Exactly solvable pieces for the SU(6) Heisenberg model on the breathing pyrochlore lattice, J = (1/2, 1)

SU(6) spins, each with six colours, sit on the infinite breathing pyrochlore lattice. Its 3D cell has four sites (A1 to A4), and A2(0,0,1) is A2 shifted by (0,0,1) cells. Each cell's twelve bonds form two symmetry classes:
class 1, J₁ = 1/2: A1–A2, A1–A3, A1–A4, A2–A3, A2–A4, A3–A4 (making tetrahedra)
class 2, J₂ = 1: A1–A2(0,0,1), A1–A3(0,−1,0), A1–A4(−1,0,0), A2–A3(0,−1,−1), A2–A4(−1,0,−1), A3–A4(−1,1,0) (making tetrahedra)
H = Σ J Pᵢⱼ counts each bond once, and Pᵢⱼ swaps two sites' colours. Bound the ground-state energy per site, e.

Decimal bounds are rounded outwards (lower ones down, upper ones up). Gaps and percentages come from the printed numbers.

Let pₖ be the mean of ⟨P⟩ over class k. The classes have 3/2 and 3/2 bonds per site, so e = (3/4)p₁ + (3/2)p₂. An operator inequality on a small piece, averaged over its symmetry copies, constrains p₁ and p₂ in any state. Minimizing e under such constraints gives a lower bound. A piece's sites are numbered as listed. The sum C of all swaps within a set equals Σ (column − row) over the boxes of its Young diagram, which has at most six rows, and subsets' diagrams combine by the Littlewood–Richardson rule. Diagrams are given by row lengths, in the order of the C terms.

Single bonds allow −1 ≤ p₁, p₂ ≤ 1, so e ≥ −9/4, with the optimum p = (−1, −1).

Stars.
(a) On the six-arm star {A1, A2, A3, A4, A2(0,0,1), A3(0,−1,0), A4(−1,0,0)}, P₁₂+P₁₃+P₁₄+P₁₅+P₁₆+P₁₇ = C(1…7) − C(2…7) has minimum −5, at [2,1⁵] [2,1⁴] (C = −14, −9), and next −4, for example at [2,2,1³] [2,2,1,1] (C = −9, −5). Its bonds 1–2, 1–3, 1–4 (class 1) and 1–5, 1–6, 1–7 (class 2) give 3p₁ + 3p₂ ≥ −5, which the last optimum's −6 violates.
By p₂ ≥ −1 and (a), e = (3/4)p₂ + (1/4)(3p₁ + 3p₂) ≥ −3/4 − 5/4 = −2, now at p = (−2/3, −1).

Simplices gain nothing, as p = (−2/3, −1) still satisfies both inequalities kept for these pieces: 3p₂ ≥ −3, from equal weights on the triangle {A1, A2(0,0,1), A4(−1,0,0)}; and 3p₁ ≥ −3, from equal weights on the triangle {A1, A2, A4}.

Complete multipartite pieces gain nothing, as p = (−2/3, −1) still satisfies both inequalities kept for these pieces: 4p₁ ≥ −4, from equal weights on the square {A1, A2, A3, A4} (opposite corners first); and 4p₂ ≥ −4, from equal weights on the square {A1, A2(0,0,1), A3(0,−1,0), A4(−1,0,0)} (opposite corners first).

Pieces with weighted inner bonds gain nothing, as p = (−2/3, −1) still satisfies all 24 inequalities kept for these pieces, which aren't listed here.

Trial states give upper bounds.
A group of n sites, antisymmetrized in n colours, has P = −1 inside. Between groups of n and m sites with s colours in common, ⟨P⟩ = s/(nm).
Colour {A1, A3(0,−1,0), A4(−1,0,0)} with 1,2,3, {A2, A1(0,0,−1), A4(−1,0,−1)} with 4,5,6, {A3, A2(0,1,1), A4(−1,1,0)} with 1,3,6 and {A1(0,0,1), A2(0,0,1), A3(0,0,1)} with 2,4,5, and repeat by (1,0,0), (1,−1,1) and (0,1,2). Then p₁ = (3 × (−1) + 7 × 0 + 3 × 1/9 + 3 × 2/9 + 2 × 1/3)/18 = −2/27 and p₂ = (9 × (−1) + 3 × 0 + 3 × 1/9 + 3 × 2/9)/18 = −4/9, so e ≤ −13/18 < −0.7222.
Colour {A1, A2(0,0,1), A3(0,−1,0), A4(−1,0,0)} with 1,2,3,4, {A2, A1(0,0,−1), A3(0,−1,−1), A4(−1,0,−1)} with 2,3,5,6 and {A3, A1(0,1,0), A2(0,1,1), A4(−1,1,0)} with 1,4,5,6, and repeat by (1,0,0), (1,−1,1) and (0,1,2). Then p₁ = (15 × 1/8 + 3 × 1/4)/18 = 7/48 and p₂ = −1, so e ≤ −89/64 < −1.3906.
Random colours have e = 3/8, and the second state gains 113/64 on that.

Each row keeps the pieces above it, except in the last column. Gaps run from the exact fractions above to the −89/64 of the second state, relative to that gain.
pieces added | inequalities kept for these pieces (the strongest for each left side) | e ≥ | gap | e ≥ from these and single bonds
single bonds | 4 | −2.2500 | 49% | −2.2500
stars | 7 | −2.0000 | 35% | −2.0000
simplices | 2 | −2.0000 | 35% | −2.2500
complete multipartite pieces | 2 | −2.0000 | 35% | −2.2500
pieces with weighted inner bonds | 24 | −2.0000 | 35% | −2.2500
Of the inequalities kept in all rows together, 30 aren't printed above, as no bound in the table needs them.

So −2.0000 ≤ e ≤ −1.3906. The second state leaves slack 0 in p₂ ≥ −1 and 39/16 in (a). Multiplied by 3/4 and 1/4, that is 0% and 100% of the gap of 39/64. With e ≤ −89/64, single bonds and the lettered inequalities force p₁ ≤ 0.146; p₂ ≤ −0.427. Separable pairs have p₂ ≥ 0, so there are entangled bonds in class 2.

Varying J₁ alone needs no new inequality. The bound is then a broken line:
J₁ | optimal p | e ≥
0 to 1 | (−2/3, −1) | −3/2 − J₁
1 to 2 | (−1, −2/3) | −1 − (3/2)J₁